Temple's inequality by Wick ordering in two dimensions

(a) A particle in two dimensions has H = −∇² + V with V = 2x²y² + y⁴/5 + 4x² (ħ²/2m = 1). E₀ is its lowest energy. Enclose E₀ from the mean and variance of H in a Gaussian.
(b) As in (a), with V = 2x²y² + y⁴/5 + 4x² + 4y².

Bounds are rounded outwards (lower ones down, upper ones up), and energy variances are rounded up. Gaps and percentages come from the rounded numbers as printed.

(a) The ground state is unchanged by every reversal of coordinates that keeps V; let E₁ be the next such level. With V₀ = 4x² + y²,
  V − V₀ = (1/5)(y² − 5/2)² + 2x²y² − 5/4
V₀'s first such excited state is the one that grows as y² times its Gaussian, at 2 + 1 + 2 + 2 = 7, so E₁ ≥ 7 − 5/4 = 23/4 = ρ. If E₁ ≥ ρ, then (H − E₀)(H − ρ) ≥ 0, so a state of mean energy η < ρ and variance σ² gives Temple's bounds η − σ²/(ρ − η) ≤ E₀ ≤ η.

If a Gaussian φ² gives x the variance α, the Wick powers :x²: = x² − α, :x³: = x³ − 3αx and :x⁴: = x⁴ − 6αx² + 3α² are orthogonal, with ⟨(:xⁿ:)²⟩ = n!αⁿ. Mixed powers are their products. In them, the constant term of Hφ/φ is η and the rest gives σ².

Take φ = e^(−x² − y²/2), with variances (1/4, 1/2). Then
  Hφ/φ = 2x²y² + y⁴/5 − y² + 3
    = 2:x²y²: + (1/5):y⁴: + :x²: + (1/10):y²: + 29/10
  σ² = 2²(1/16) + (1/5)²(3/2) + (1/8) + (1/10)²(1/2) ≤ 0.44
with 57% of that from :x²y²:. So η = 29/10 and E₀ ≥ 29/10 − 0.44/(23/4 − 29/10) = 313/114 > 2.745.

Take φ = e^(−7x²/6 − y²/2), with variances (3/14, 1/2). Then
  Hφ/φ = 2x²y² + y⁴/5 − 13x²/9 − y² + 10/3
    = 2:x²y²: + (1/5):y⁴: − (4/9):x²: + (1/35):y²: + 1213/420
  σ² = 2²(9/196) + (1/5)²(3/2) + (4/9)²(9/98) + (1/35)²(1/2) ≤ 0.263
with 70% of that from :x²y²:. So η = 1213/420 and E₀ ≥ 1213/420 − 0.263/(23/4 − 1213/420) > 2.796.

So 2.796 ≤ E₀ ≤ 2.889, a gap of 3.2% of the zero-point energy. Numerically (uncertified) E₀ ≈ 2.8688. On the same scale the lower bounds 2.745 and 2.796 miss it by 4.3% and 2.5%, and the upper bounds 2.900 and 2.889 by 1.1% and 0.70%.

(b) With V₀ = 4x² + 4y²,
  V − V₀ = y⁴/5 + 2x²y²
V₀'s first such excited state is the one that grows as x² times its Gaussian, at 2 + 2 + 4 + 4 = 12, so E₁ ≥ 12 = ρ.

Take φ = e^(−x² − y²), with variances (1/4, 1/4). Then
  Hφ/φ = 2x²y² + y⁴/5 + 4
    = 2:x²y²: + (1/5):y⁴: + (1/2):x²: + (4/5):y²: + 333/80
  σ² = 2²(1/64) + (1/5)²(3/32) + (1/2)²(1/8) + (4/5)²(1/8) ≤ 0.178
with 45% of that from :y²:. So η = 333/80 and E₀ ≥ 333/80 − 0.178/(12 − 333/80) > 4.1397.

Take φ = e^(−13x²/12 − 13y²/12), with variances (3/13, 3/13). Then
  Hφ/φ = 2x²y² + y⁴/5 − 25x²/36 − 25y²/36 + 13/3
    = 2:x²y²: + (1/5):y⁴: − (109/468):x²: + (103/2340):y²: + 1619/390
  σ² = 2²(324/28561) + (1/5)²(1944/28561) + (109/468)²(18/169) + (103/2340)²(18/169) ≤ 0.0541
with 84% of that from :x²y²:. So η = 1619/390 and E₀ ≥ 1619/390 − 0.0541/(12 − 1619/390) > 4.1443.

So 4.1443 ≤ E₀ ≤ 4.1513, a gap of 0.17% of the zero-point energy. Numerically (uncertified) E₀ ≈ 4.14792. On the same scale the lower bounds 4.1397 and 4.1443 miss it by 0.20% and 0.087%, and the upper bounds 4.1625 and 4.1513 by 0.35% and 0.081%.